TE gap above band 4 of a square photonic crystal of round holes, with plane group p4gm

Light in the plane of an infinite crystal obeys −∇·(∇H/ε) = (2πν)² H, for the field perpendicular to the plane, where ν is 1 over the vacuum wavelength. The cell is spanned by perpendicular vectors of length 1. With centres in fractional coordinates, ε = 1 in discs of radius 0.19 centred at (0.2, 0.7), (0.3, 0.2), (0.7, 0.8) and (0.8, 0.3); and ε = 16 elsewhere. Bound max ν₄(k) and min ν₅(k) over the Brillouin zone.

Bounds, including that on |k|, are rounded outwards (lower ones down, upper ones up). So are the percentages that bound gap/midgap, which come from the printed bounds on ν.

Wave vectors are listed in the reciprocal basis, so exp(2πi G·r) is periodic for integers G = (h, j), and |G|² = h² + j². The discs fill f = 4×π×0.19² ≈ 0.4536 of the cell. So 1/ε has mean 0.4878 and Fourier coefficients (15/16) × f F S, where F = 2J₁(x)/x at x = 2π|G| × radius, and S is the mean of exp(−2πi G·r) over the centres. These are the first few, with each entry calculated from unrounded values:

G | G² | x | F | S | coefficient
(1, 0) | 1 | 1.19 | 0.832 | 0 | 0
(1, 1) | 2 | 1.69 | 0.684 | −0.095 | −0.0278
(2, 0) | 4 | 2.39 | 0.438 | −0.809 | −0.1507
(2, 1) | 5 | 2.67 | 0.338 | 0.559 | 0.0803
(2, 2) | 8 | 3.38 | 0.112 | 0.655 | 0.0312
(3, 0) | 9 | 3.58 | 0.058 | 0 | 0
(3, 1) | 10 | 3.78 | 0.012 | 0.25 | 0.0013

Write [g] for a function's matrix in the kept plane waves. Ritz's method, with [1/ε], gives upper bounds. By Cauchy–Schwarz, multiplication by a positive g is at least the operator that is [1/g]⁻¹ on those waves and 0 on the rest. Apply that to g = 1/ε − 1/c, with a constant c > 16. The omitted waves then decouple and see ε = c. So replacing [1/ε] by 1/c + [1/g]⁻¹ gives lower bounds, so long as each omitted wave has |k + G|² ≥ cν².

Symmetry and time reversal leave 1/8 of the zone, a triangle with corners Γ = (0, 0), X = (1/2, 0) and M = (1/2, 1/2). There |k| ≤ 0.7072, so c = (least omitted |G| − 0.7072)²/0.56², rounded down, serves up to ν = 0.56. The usual inverse rule, [ε]⁻¹, is the limit c → ∞, which has no such guarantee. Where a coarse search puts the edges:

waves | next G² | c | ν₄ at Γ | ν₅ at Γ | ν₅ by the inverse rule | time
21 | 8 | 14.3 | ≤ 0.731, no lower bound | ≤ 0.735, no lower bound | 0.436 | 2 ms
61 | 20 | 45.2 | [0.378, 0.566] | [0.438, 0.572] | 0.454 | 6 ms
193 | 64 | 169 | [0.385, 0.423] | [0.453, 0.510] | 0.455 | 35 ms
593 | 193 | 554 | [0.387, 0.408] | [0.456, 0.486] | 0.457 | 0.4 s

With 593 waves, the symmetry points and corners have:

k | vacuum ν² | ν₄ | ν₅
Γ | 0, 1 (×4) | [0.387, 0.408] | [0.456, 0.486]
X | 1/4 (×2), 5/4 (×4) | [0.349, 0.368] | [0.491, 0.521]
M | 1/2 (×4), 5/2 (×8) | [0.268, 0.285] | [0.521, 0.548]

The quadratic form is convex in k. So on a triangle, the top Ritz value in the centre's four lowest states is greatest at a corner, and bounds ν₄ from above. Five triangles give ν₄ ≤ 0.426:

corners | its ν there
Γ, (1/4, 0), (1/8, 1/8) | 0.426, 0.418, 0.412
(1/8, 1/8), (1/4, 0), (1/4, 1/4) | 0.411, 0.418, 0.402
(1/4, 0), X, (1/4, 1/4) | 0.414, 0.404, 0.417
(1/4, 1/4), X, (1/2, 1/4) | 0.409, 0.409, 0.354
(1/4, 1/4), (1/2, 1/4), M | 0.410, 0.350, 0.315

For ν₅, take the lower-bound form, replace it by its tangent in k at the centre, and add a large penalty, of rank four, on its own four lowest states there. The least eigenvalue is then at most ν₅², and concave in k, so it's least at a corner. Five triangles give ν₅ ≥ 0.453:

corners | its ν there
Γ, (1/8, 0), (1/8, 1/8) | 0.453, 0.460, 0.463
(1/8, 0), (1/4, 0), (1/8, 1/8) | 0.460, 0.470, 0.463
(1/8, 1/8), (1/4, 0), (1/4, 1/4) | 0.464, 0.465, 0.484
(1/4, 0), X, (1/4, 1/4) | 0.468, 0.482, 0.478
(1/4, 1/4), X, M | 0.482, 0.464, 0.506

Now bisect the worst cell repeatedly, each half keeping its parent's bound if that is better.

triangles | max ν₄ ≤ | min ν₅ ≥ | gap/midgap ≥ | time
1 + 1 | 0.534 | 0.408 | not proved | 0.3 s
5 + 5 | 0.426 | 0.453 | 6.1% | 1.7 s
20 + 20 | 0.410 | 0.456 | 10.6% | 7.0 s
80 + 20 | 0.408 | 0.456 | 11.1% | 11 s

So 0.408 < ν < 0.456 has no TE mode. Conversely ν₄ ≥ 0.387 at Γ and ν₅ ≤ 0.486 there too, which encloses both edges and limits the ratio to 22.7%. Before rounding, the cutoff's uncertainty in those two levels makes up nearly all of the enclosures' combined width. Those two Ritz states hold 89% and 80% of their electric energy where ε = 16.

With 293 waves and other sizes:

radius | max ν₄ | min ν₅
0.16 | [0.347, 0.366] | [0.385, 0.419]
0.18 | [0.371, 0.397] | [0.429, 0.467]
0.2 | [0.404, 0.441] | [0.482, 0.535]
0.22 | [0.458, 0.562] | [0.548, 0.610]